Smearing bounds for an electron gas in three bands

Point charges Z fill space on a rigid background of charge density −3/(4πr_s³), with Coulomb forces, in Hartree units. We bound the ground-state energy per particle, ε, at r_s = 0.3, 0.8, 10 and 60.

Species | Fixed share | Z | Principal masses | Statistics
A | 0.6 | 1 | 1, 1, 2 | Fermi, four flavours
B | 0.1 | 1 | 3, 3, 6 | Fermi, twelve flavours
C | 0.3 | 1 | 8 | Fermi, eight flavours

Bounds are rounded outwards (lower ones down, upper ones up) unless marked ≈, and each species' trial energy is rounded up. Gaps come from the printed numbers.

Following Lieb and Narnhofer, smear each charge over a radius R, with a share Q(y) of it within yR. By Newton's theorem that lowers the repulsion, and with the self-energies Z²α/R added the electrostatic energy is positive. Here α = (1 + ∫₀¹Q²/y² dy)/2. The background costs ZβR²/(2r_s³) more, with β = ∫₀¹y² dQ. The best R = r_s∛(Zα/β) bounds the potential energy by −cZ^(5/3)/r_s, where c = (3/2)∛(α²β).

(a) The density ∝ (1 + 4y²)(1 − y⁵)/y² has Q = (3/5)y + (4/5)y³ − (1/10)y⁶ − (3/10)y⁸, so Q²/y² = 9/25 + (24/25)y² + (16/25)y⁴ − (3/25)y⁵ − (13/25)y⁷ − (12/25)y⁹ + (1/100)y¹⁰ + (3/50)y¹² + (9/100)y¹⁴. Then 2α = 1 + 9/25 + 8/25 + 16/125 − 1/50 − 13/200 − 6/125 + 1/1100 + 3/650 + 3/500 = 241173/143000, and β = 1/5 + 12/25 − 3/40 − 6/25 = 73/200. So ∛(α/β) = 1.322 and c ≤ 0.9569.

(b) The density ∝ (1 + 4y³)(1 − y²) has Q = (10/9)y³ − (2/3)y⁵ + (20/9)y⁶ − (5/3)y⁸, so Q²/y² = (100/81)y⁴ − (40/27)y⁶ + (400/81)y⁷ + (4/9)y⁸ − (20/3)y⁹ + (400/81)y¹⁰ + (20/9)y¹¹ − (200/27)y¹² + (25/9)y¹⁴. Then 2α = 1 + 20/81 − 40/189 + 50/81 + 4/81 − 2/3 + 400/891 + 5/27 − 200/351 + 5/27 = 104171/81081, and β = 2/3 − 10/21 + 5/3 − 4/3 = 11/21. So ∛(α/β) = 1.070 and c ≤ 0.9003.

(c) The density ∝ y³(1 − y⁵) has Q = (11/5)y⁶ − (6/5)y¹¹, so Q²/y² = (121/25)y¹⁰ − (132/25)y¹⁵ + (36/25)y²⁰. Then 2α = 1 + 11/25 − 33/100 + 12/175 = 33/28, and β = 33/20 − 66/65 = 33/52. So ∛(α/β) = 0.9756 and c ≤ 0.9061.

The uniform ball has α = β = 3/5 and c = 9/10, the best of these. Ideal Fermi seas, with the masses' geometric mean, bound the kinetic energy by (0.6 × 0.39302 + 0.1 × 0.019074 + 0.3 × 0.024564)/r_s² ≈ 0.24509/r_s². From above, fermions take the best of a Fermi sea, a polarized one and a polarized determinant of Gaussians on a bcc lattice. The species are either mixed but independent, or apart in neutral domains, and the table has each one's energy per particle.

r_s | 0.3 | 0.8 | 10 | 60
ε ≥, (a) | −0.467 | −0.814 | −0.09324 | −0.01589
ε ≥, (b) | −0.278 | −0.743 | −0.08758 | −0.01494
ε ≥, (c) | −0.298 | −0.750 | −0.08816 | −0.01504
ε ≥, uniform balls | −0.277 | −0.743 | −0.08755 | −0.01494
A mixed | 3.356 (sea) | 0.235 (sea) | −0.04218 (crystal) | −0.01031 (crystal)
B mixed | −0.174 (sea) | −0.175 (polarized) | −0.03365 (crystal) | −0.00639 (crystal)
C mixed | −0.371 (sea) | −0.346 (crystal) | −0.05078 (crystal) | −0.00937 (crystal)
ε ≤, mixed | 1.885 | 0.020 | −0.04390 | −0.00963
A apart | 4.940 (sea) | 0.414 (sea) | −0.04658 (crystal) | −0.01198 (crystal)
B apart | 0.153 (sea) | −0.173 (sea) | −0.06455 (crystal) | −0.01322 (crystal)
C apart | −0.353 (sea) | −0.378 (polarized) | −0.07279 (crystal) | −0.01379 (crystal)
ε ≤, apart | 2.874 | 0.118 | −0.05624 | −0.01264
best gap/(0.9/r_s) | 72% | 68% | 35% | 15%